Spin conditions in density-matrix bounds: 1,3,5-triazine (C₃H₃N₃) with C1–H1 at 2.2 Å, (8e, 8o)

The model geometry is planar D3h, with these bond lengths in Å: C1–N1, C1–N3, C2–N1, C2–N2, C3–N2, C3–N3 1.32; C1–H1, C2–H2, C3–H3 1.08. Angle: N3–C1–N1 125°. From there C1–H1 is set to 2.2 Å, the pieces moving rigidly. H is the Coulomb Hamiltonian of 8 electrons in the 8 natural orbitals of a CASSCF/6-31G solution, averaged equally over ³A₁ and ¹A₁, with 17 inner orbitals (10 a₁, 7 b₂) kept full. This finite model is defined by its integrals in double precision, and its lower bounds say nothing about the continuum.

Orbitals (C2v labels; main atomic weights):
1 (b₁): π(C–N); C2/C3 2p 36%, N1/N3 2p 30%, N2 2p 20%
2 (a₂): π(C2–N1, C3–N3); N1/N3 2p 57%, C2/C3 2p 43%
3 (b₁): π(C–N); N2 2p 35%, C1 2p 31%, N1/N3 2p 23%
4 (a₁): σ(C1–H1); H1 1s 49%, C1 2p 34%
5 (a₁): σ*(C1–H1); H1 1s 51%, C1 2p 30%
6 (b₁): π*(C–N); C1 2p 42%, N2 2p 26%, N1/N3 2p 16%
7 (a₂): π*(C2–N1, C3–N3); C2/C3 2p 57%, N1/N3 2p 43%
8 (b₁): π*(C–N); C2/C3 2p 36%, N1/N3 2p 30%, N2 2p 19%

The determinant Φ with occupations |22211000⟩ and unpaired spins up lies at −278.3538 hartree. E is H's lowest triplet eigenvalue, in millihartree (mEh) from there, and −E will be called the correlation energy. How much does each way of imposing the spin tighten the lower bound, and can the bounds order the triplet and the singlet of this H?

Energy bounds are rounded outwards (lower ones down, upper ones up). The gaps and percentages that follow come from the printed numbers.

⟨H⟩ is linear in the one- and two-electron density matrices (the moments), so its minimum under conditions that every state obeys is a lower bound, here certified in interval arithmetic. The minimizing moments are called the optimum. With annihilators a, occupations n = a†a and their total N, ⟨B†B⟩ ≥ 0 for any linear combination B of monomials aa (D), a†a† (Q) or a†a (G). For aaa (T1) or a†aa (T2), the three-electron terms cancel in ⟨B†B + BB†⟩ ≥ 0. T2′ is ⟨B†B + CC†⟩ ≥ 0, where C is of type a†aa and B adds single annihilators to it.

Full CI (584 ³A₁ functions) gives a state Ψ with the leading weights |22211000⟩ 0.864, |21111110⟩ 0.032, |22011200⟩ 0.023, |20211020⟩ 0.022, |12111101⟩ 0.015, |11211011⟩ 0.014 and occupations 1.953, 1.895, 1.882, 1.003, 0.997, 0.117, 0.105, 0.048. Ψ proves E ≤ −93.031 and is numerically exact, so a lower bound's gap to that is its own slack. The lowest singlet (¹A₁, led by |22220000⟩ 0.719, |22202000⟩ 0.151) is at most −141.545, the lowest quintet (⁵A₁, led by |22111100⟩ 0.550, |21211010⟩ 0.297) is at most 70.1 and the lowest septet (⁷A₁, led by |21111110⟩ 0.792, |12111101⟩ 0.094) is at most 281.8.

With only ⟨X(N − 8)⟩ = 0, for X = 1 or a†a, every spin is admitted, so the singlet caps the bound at −141.545. ⟨X(S_z − 1)⟩ = 0 admits every S ≥ 1. ⟨S²⟩ = 2 on spin-averaged moments admits mixtures, such as 2/3 singlet and 1/3 quintet (2/3×0 + 1/3×6 = 2). Those trial states give 2/3×(−141.545) + 1/3×70.1 ≈ −71.0, which is above E, so this mixture does no harm. One can also fix ⟨S²⟩ together with any S_z of the triplet. In the top component, S_z = 1, which is Ψ's and has 5 ↑ and 3 ↓ electrons, ⟨S₋S₊⟩ = 2 − 1×2 = 0, so ⟨XS₊⟩ = 0 as well.

Lower bounds on E, with gaps over the correlation energy (– was not run):
imposed | moments | DQG | DQG+T1 | DQG+T1+T2′ | seconds | ⟨S²⟩ at DQG
no spin | 352 | −164.5 (77%) | −149.8 (61%) | −142.7 (53%) | 0.3/0.7/3.8 | 0.03
S², averaged | 352 | −133.2 (43%) | −104.93 (13%) | −98.49 (5.9%) | 0.3/0.5/2.9 | 2.00
S_z = 1 alone | 876 | −110.49 (19%) | −97.90 (5.2%) | – | 1.3/2.6 | 2.01
S², S_z = 0 | 876 | −133.2 (43%) | −104.80 (13%) | – | 1.2/2.2 | 2.00
S², S_z = 1, S₊ | 876 | −110.31 (19%) | −97.83 (5.2%) | −93.746 (0.77%) | 1.2/2.5/18 | 2.00

The top component closes 57% of the averaged DQG gap.

With S_z = 1 alone, the DQG optimum breaks ⟨XS₊⟩ = 0 for X = a†₁↓a₁↑.
term of XS₊ | Ψ | that optimum
n₁↓ − n₁↑n₁↓ | 0.016 | 0.012
a†₁↓a†₂↑a₂↓a₁↑ | −0.007 | −0.006
a†₁↓a†₃↑a₃↓a₁↑ | −0.007 | −0.006
a†₁↓a†₄↑a₄↓a₁↑ | 0.000 | −0.001
a†₁↓a†₅↑a₅↓a₁↑ | 0.000 | −0.001
a†₁↓a†₆↑a₆↓a₁↑ | −0.003 | −0.004
a†₁↓a†₇↑a₇↓a₁↑ | −0.003 | −0.005
a†₁↓a†₈↑a₈↓a₁↑ | 0.004 | 0.006
sum | 0.000 | −0.005

Even in the top component, the DQG optimum violates T1, for example on orbitals 2 [π(C2–N1, C3–N3)], 3 [π(C–N)], 6 [π*(C–N)], 7 [π*(C2–N1, C3–N3)] and 8 [π*(C–N)]. Take B₁ = a₈↑a₇↑a₆↑ and B₂ = a₈↑a₃↑a₂↑ (braces are anticommutators).
rounded mean of | Ψ | DQG
{B₁†, B₁} = n₆↑n₇↑n₈↑ + (1−n₆↑)(1−n₇↑)(1−n₈↑) = 1 − n₆↑ − n₇↑ − n₈↑ + n₆↑n₇↑ + n₆↑n₈↑ + n₇↑n₈↑ | 0.872 | 0.890
{B₂†, B₂} = n₂↑n₃↑n₈↑ + (1−n₂↑)(1−n₃↑)(1−n₈↑) | 0.015 | −0.003
{B₁†, B₂} = [n₈↑ + (1−n₈↑)]a†₆↑a†₇↑a₃↑a₂↑ = a†₆↑a†₇↑a₃↑a₂↑ | 0.075 | 0.088
The last column's −0.003 for B₂ is already impossible, and the cross term makes it worse. For B = B₁ − 6B₂, ⟨B†B + BB†⟩ = 0.890 − 36×0.003 − 12×0.088 = −0.274, against 0.512 in Ψ. Alone, this 2×2 block gives E ≥ −110.13, closing 1.0% of the gap.

There too, the DQG optimum violates T2, for example on orbitals 3 [π(C–N)], 7 [π*(C2–N1, C3–N3)] and 8 [π*(C–N)]. For B = a†₇↓a₈↑a₃↑, {B†, B} = n₃↑(1−n₇↓)n₈↑ + (1−n₃↑)n₇↓(1−n₈↑) = n₇↓ − n₃↑n₇↓ + n₃↑n₈↑ − n₇↓n₈↑ has the mean 0.010 in Ψ, but −0.010 in that optimum. Alone, this inequality gives E ≥ −110.19, closing 0.7% of the gap.

With averaged moments, the DQG optimum violates T1, for example on orbitals 2 [π(C2–N1, C3–N3)], 5 [σ*(C1–H1)] and 7 [π*(C2–N1, C3–N3)]. Take B₁ = a₇↑a₅↑a₂↓ and B₂ = a₇↑a₅↓a₂↑.
rounded mean of | averaged Ψ | DQG
{B₁†, B₁} = n₂↓n₅↑n₇↑ + (1−n₂↓)(1−n₅↑)(1−n₇↑) = 1 − n₂↓ − n₅↑ − n₇↑ + n₂↓n₅↑ + n₂↓n₇↑ + n₅↑n₇↑ | 0.013 | 0.018
{B₂†, B₂} = n₂↑n₅↓n₇↑ + (1−n₂↑)(1−n₅↓)(1−n₇↑) | 0.019 | 0.003
{B₁†, B₂} = [n₇↑ + (1−n₇↑)]a†₂↓a†₅↑a₅↓a₂↑ = a†₂↓a†₅↑a₅↓a₂↑ | −0.002 | 0.030
In the last column the cross term's size exceeds the Cauchy–Schwarz limit √(0.018×0.003) = 0.007. For B = B₁ − B₂, ⟨B†B + BB†⟩ = 0.018 + 0.003 − 2×0.030 = −0.039, against 0.036 in the averaged Ψ.

The singlet is bounded with averaged moments and ⟨S²⟩ = 0. With the top component's bounds and the two trial energies, that encloses its height above the triplet.
conditions | singlet ≥ | at least | at most
DQG | −164.1 | −164.1 − (−93.031) = −71.069 | −141.545 − (−110.31) = −31.235
DQG+T1 | −149.19 | −149.19 − (−93.031) = −56.159 | −141.545 − (−97.83) = −43.715
DQG+T1+T2′ | −142.622 | −142.622 − (−93.031) = −49.591 | −141.545 − (−93.746) = −47.799
DQG proves that the singlet is the lower of the two in these orbitals, and the last rung pins the splitting to a width of 1.792, or 3.7% of the trial energies' difference.